Ising model on the bcc lattice, with J₁, J₂, J₃, J₅ and J₇

The infinite bcc lattice consists of the integer points (x, y, z) with all three coordinates even or all odd, with metric R² = x² + y² + z². Each site has a spin σ = ±1, and H = Σ J σᵢσⱼ, counting each pair once, with couplings labelled by symmetry class.

class | R² | example | pairs per site
1 | 3 | (0,0,0) to (1,1,1) | 4
2 | 4 | (0,0,0) to (2,0,0) | 3
3 | 8 | (0,0,0) to (2,2,0) | 6
5 | 12 | (0,0,0) to (2,2,2) | 4
7 | 19 | (0,0,0) to (3,3,1) | 12

Bound the ground-state energy per site, E₀, for (J₁, J₂, J₃, J₅, J₇) = (−3, −1, 1, 1, 1), (6, 5, 5, −4, −2), (10, 4, 3, 7, 2) and (5, 4, 1, 2, 1).

With spatial averages C = ⟨σᵢσⱼ⟩, the energy per site is E = 4J₁C₁ + 3J₂C₂ + 6J₃C₃ + 4J₅C₅ + 12J₇C₇. An inequality that holds in every state of a small cluster can be averaged over all the cluster's symmetry images. That makes it a linear constraint on these moments in any configuration, periodic or not. Below, a, b, c, … are the values on a cluster's sites, in order, and brackets give the classes of their pairs. Each step adds a constraint that the last optimum violates, and minimizes E again. The steps were picked from a wider search, with the final certificate known.

For (−3, −1, 1, 1, 1), E = −12C₁ − 3C₂ + 6C₃ + 4C₅ + 12C₇. Term by term, E ≥ −37 at the moments (C₁, C₂, C₃, C₅, C₇) = (1, 1, −1, −1, −1).
On the triangle a (0,−2,0), b (−2,0,0), c (1,1,3) [ab in class 3; ac, bc in 7], ⟨(a+b+c)²⟩ = 3 + 2C₃ + 4C₇ ≥ 1, as the sum is odd, so L₁ = 1 + C₃ + 2C₇ ≥ 0. It was −2 at the last optimum; now linear programming gives E ≥ −25 at (1, 1, −1, −1, 0).
On the straight row a (0,0,0), b (1,1,1), c (2,2,2) [ab, bc in 1; ac in 5], (a−b+c)² ≥ 1 gives L₂ = 1 − 2C₁ + C₅ ≥ 0. It was −2; now E ≥ −17 at (1, 1, −1, 1, 0).
On (1,1,−1), (0,0,0), (3,3,1) [ab in 1; ac in 5; bc in 7], (b+c−a)² ≥ 1 gives L₃ = 1 − C₁ − C₅ + C₇ ≥ 0. It was −1; now E ≥ −47/3 at (2/3, 1, −1, 1/3, 0).
On (0,0,0), (2,0,0), (0,2,0) [ab, ac in 2; bc in 3], (b+c−a)² ≥ 1 gives L₄ = 1 − 2C₂ + C₃ ≥ 0. It was −2; now E ≥ −43/3 at (1/3, 1, 1, −1/3, −1).
On (0,0,0), (1,1,1), (3,3,1) [ab in 1; bc in 3; ac in 7], (a−b+c)² ≥ 1 gives L₅ = 1 − C₁ − C₃ + C₇ ≥ 0. It was −4/3; now E ≥ −27/2 at (1/2, 1/2, 0, 0, −1/2).
On a (0,0,0), b (2,0,0), c (0,2,0), d (1,1,1), e (0,0,2) [ad, bd, cd, de in 1; ab, ac, ae in 2; bc, be, ce in 3], ⟨(b+c+e−a−d)²⟩ = 5 − 4C₁ − 6C₂ + 6C₃ ≥ 1, so L₆ = 2 − 2C₁ − 3C₂ + 3C₃ ≥ 0. It was −1/2; now E ≥ −13 at (1/2, 1/3, 0, 0, −1/2).
The certificate is E + 13 = 5L₁ + 4L₂ + 2L₅ + L₆, in which no term is negative. From above, a search of periodic cells suggests σ = −1 only where z ≡ 0, 1, 2 mod 6 (6-site cell). Per cell 8 of 24, 4 of 18, 16 of 36, 16 of 24 and 56 of 72 pairs are antiparallel, and the moments are (1/3, 5/9, 1/9, −1/3, −5/9), so E₀ = −13.
Relative to the ordering energy (a uniformly random configuration’s energy minus this one’s), 13, the gap went 185%, 92%, 31%, 21%, 10%, 3.8%, 0, and dropping one constraint reopens it to 67% (L₁), 62% (L₂), 10% (L₅) or 3.8% (L₆). The simpler choice of σ = −1 only where z ≡ 0, 1 mod 4 (4-site cell, B11 order) has moments (0, 1/3, −1/3, −1, 0), so the certificate's nonzero terms are L₁ = 2/3 and L₅ = 4/3, and it lies 5·(2/3) + 2·(4/3) = 6 above the lower bound.

For (6, 5, 5, −4, −2), E = 24C₁ + 15C₂ + 30C₃ − 16C₅ − 24C₇. With L₁ to L₆, E ≥ −109 at (−1, −1, −1, 1, 1).
On the sites of L₃, (a+b−c)² ≥ 1 gives L₇ = 1 + C₁ − C₅ − C₇ ≥ 0. It was −2; now E ≥ −77 at (−1, −1, −1, −1, 1).
On (2,0,0), (0,2,0), (0,0,2) [all pairs in class 3], (a+b+c)² ≥ 1 gives L₈ = 1 + 3C₃ ≥ 0. It was −2; now E ≥ −57 at (−1, −1, −1/3, −1, 1).
On the sites of L₄, (a+b+c)² ≥ 1 gives L₉ = 1 + 2C₂ + C₃ ≥ 0. It was −4/3; now E ≥ −47 at (−1, −1/3, −1/3, −1, 1).
On the sites of L₁, (a+b−c)² ≥ 1 gives L₁₀ = 1 + C₃ − 2C₇ ≥ 0. It was −4/3; now E ≥ −125/3 at (−1, −1/3, −1/3, −1/3, 1/3).
On (0,0,0), (2,2,0), (1,1,1) [ac, bc in 1; ab in 3], (a+b+c)² ≥ 1 gives L₁₁ = 1 + 2C₁ + C₃ ≥ 0. It was −4/3; now E ≥ −109/3 at (−1/3, −1/3, −1/3, 1/3, 1/3).
On a (3,−1,−1), b (2,0,0), c (0,2,0), d (1,1,1), e (0,0,2) [ab, bd, cd, de in 1; bc, be, ce in 3; ad in 5; ac, ae in 7], ⟨(b+c+d+e−a)²⟩ = 5 + 4C₁ + 6C₃ − 2C₅ − 4C₇ ≥ 1, so L₁₂ = 2 + 2C₁ + 3C₃ − C₅ − 2C₇ ≥ 0. It was −2/3; now E ≥ −63/2 at (−1/2, −1/2, 0, 0, 1/2).
On a (0,0,0), b (2,0,0), c (0,2,0), d (2,2,0), e (0,0,2) [ab, ac, ae, bd, cd in 2; ad, bc, be, ce in 3; de in 5], ⟨(a+b+c+d+e)²⟩ = 5 + 10C₂ + 8C₃ + 2C₅ ≥ 1, so L₁₃ = 2 + 5C₂ + 4C₃ + C₅ ≥ 0. It was −1/2; now E ≥ −31 at (−1/3, −1/3, −1/3, 1, −1/3).
The certificate is E + 31 = 10L₇ + 5L₉ + 7L₁₂ + L₁₃. Take σ = −1 only where x − z ≡ 0 mod 4 (2-site cell). Per cell 4 of 8, 4 of 6, 8 of 12, 0 of 8 and 12 of 24 pairs are antiparallel, and the moments are (0, −1/3, −1/3, 1, 0), so E₀ = −31.
Relative to the ordering energy, 31, the gap went 252%, 148%, 84%, 52%, 34%, 17%, 1.6%, 0, and dropping one constraint reopens it to 58% (L₇), 11% (L₁₂) or 1.6% (L₁₃). Dropping just L₉ costs nothing. The simpler choice of σ = +1 everywhere has moments (1, 1, 1, 1, 1), so the certificate's nonzero terms are L₉ = 4, L₁₂ = 4 and L₁₃ = 12, and it lies 5·4 + 7·4 + 12 = 60 above the lower bound.

For (10, 4, 3, 7, 2), E = 40C₁ + 12C₂ + 18C₃ + 28C₅ + 24C₇. With L₁ to L₁₃, E ≥ −86 at (−1, −1, 1, −1, −1).
On the sites of L₃, (a+b+c)² ≥ 1 gives L₁₄ = 1 + C₁ + C₅ + C₇ ≥ 0. It was −2; now E ≥ −578/15 at (−1/3, 1/15, −1/3, −1, 1/3).
On the sites of L₂, (a+b+c)² ≥ 1 gives L₁₅ = 1 + 2C₁ + C₅ ≥ 0. It was −2/3; now E ≥ −562/15 at (−1/3, −1/15, −1/3, −1/3, −1/3).
On the sites of L₁₂, ⟨(a+b+c+d+e)²⟩ = 5 + 8C₁ + 6C₃ + 2C₅ + 4C₇ ≥ 1, so L₁₆ = 2 + 4C₁ + 3C₃ + C₅ + 2C₇ ≥ 0. It was −4/3; now E ≥ −34 at (−1/2, −2/3, 1/3, 0, −1/2).
On (0,0,0), (3,3,1), (0,0,2) [ac in 2; ab, bc in 7], (a+b+c)² ≥ 1 gives L₁₇ = 1 + C₂ + 2C₇ ≥ 0. It was −2/3; now E ≥ −438/13 at (−4/13, −5/13, 1/13, −5/13, −4/13).
On a (0,0,0), b (0,2,0), c (2,2,0), d (1,1,1), e (0,0,2), f (2,0,2), g (2,2,2) [ad, bd, cd, de, df, dg in 1; ab, ae, bc, cg, ef, fg in 2; ac, af, be, bg, cf, eg in 3; ag, bf, ce in 5], ⟨(a+b+c+d+e+f+g)²⟩ = 7 + 12C₁ + 12C₂ + 12C₃ + 6C₅ ≥ 1, so L₁₈ = 1 + 2C₁ + 2C₂ + 2C₃ + C₅ ≥ 0. It was −8/13; now E ≥ −30 at (−2/5, −1/5, 1/5, −1/5, −2/5).
The certificate is E + 30 = 20L₁₄ + 2L₁₆ + 6L₁₈. Take σ = −1 only where z ≡ 0, 1 mod 4 (4-site cell, B11 order). Per cell 8 of 16, 4 of 12, 16 of 24, 16 of 16 and 24 of 48 pairs are antiparallel, and the moments are (0, 1/3, −1/3, −1, 0), so E₀ = −30.
Relative to the ordering energy, 30, the gap went 187%, 28%, 25%, 13%, 12%, 0, and dropping one constraint reopens it to 33% (L₁₄), 8.9% (L₁₆) or 12% (L₁₈). The simpler choice of σ = −1 only where x ≡ 0 mod 2 (2-site cell, B2 order) has moments (−1, 1, 1, 1, −1), so the certificate's nonzero term is L₁₈ = 4, and it lies 6·4 = 24 above the lower bound.

For (5, 4, 1, 2, 1), E = 20C₁ + 12C₂ + 6C₃ + 8C₅ + 12C₇. With L₁ to L₁₈, E ≥ −17 at (−3/4, −1/2, 1/2, 1/2, −1/4).
On (0,0,0), (2,0,0), (1,1,1) [ac, bc in 1; ab in 2], (a+b+c)² ≥ 1 gives L₁₉ = 1 + 2C₁ + C₂ ≥ 0. It was −1; now E ≥ −78/5 at (−2/5, −1/5, 1/5, −1/5, −2/5).
On a (1,1,−1), b (0,0,0), c (2,0,0), d (0,2,0), e (1,1,1) [ab, ac, ad, be, ce, de in 1; ae, bc, bd in 2; cd in 3], ⟨(a+b+c+d+e)²⟩ = 5 + 12C₁ + 6C₂ + 2C₃ ≥ 1, so L₂₀ = 2 + 6C₁ + 3C₂ + C₃ ≥ 0. It was −4/5; now E ≥ −186/13 at (−7/26, −2/13, 1/13, −4/13, −11/26).
On a (0,0,0), b (2,2,0), c (−1,−1,1), d (0,0,2), e (2,2,2), add these lines, whose means follow the arrows:
  ac + cd → 2C₁
  ad + be → 2C₂
  ab + de → 2C₃
  ae + bd → 2C₅
  bc + ce → 2C₇
Over 2⁵ states the least sum is −2, so L₂₁ = 1 + C₁ + C₂ + C₃ + C₅ + C₇ ≥ 0. It was −1/13; now E ≥ −14 at (−8/27, −1/9, 1/9, −7/27, −4/9).
The certificate is E + 14 = 4L₁₄ + 2L₁₇ + 2L₂₀ + 4L₂₁. Take σ = −1 only where x + y + z ≡ 0, 1 mod 4 (4-site cell, B32 order). Per cell 8 of 16, 12 of 12, 0 of 24, 16 of 16 and 24 of 48 pairs are antiparallel, and the moments are (0, −1, 1, −1, 0), so E₀ = −14.
Relative to the ordering energy, 14, the gap went 21%, 11%, 2.2%, 0, and dropping one constraint reopens it to 3.8% (L₁₄), 13% (L₁₇), 11% (L₂₀) or 2.2% (L₂₁). The simpler choice of σ = −1 only where x ≡ 0 mod 2 (2-site cell, B2 order) has moments (−1, 1, 1, 1, −1), so the certificate's nonzero term is L₂₁ = 2, and it lies 4·2 = 8 above the lower bound.

The searches whose results were kept took 2 s.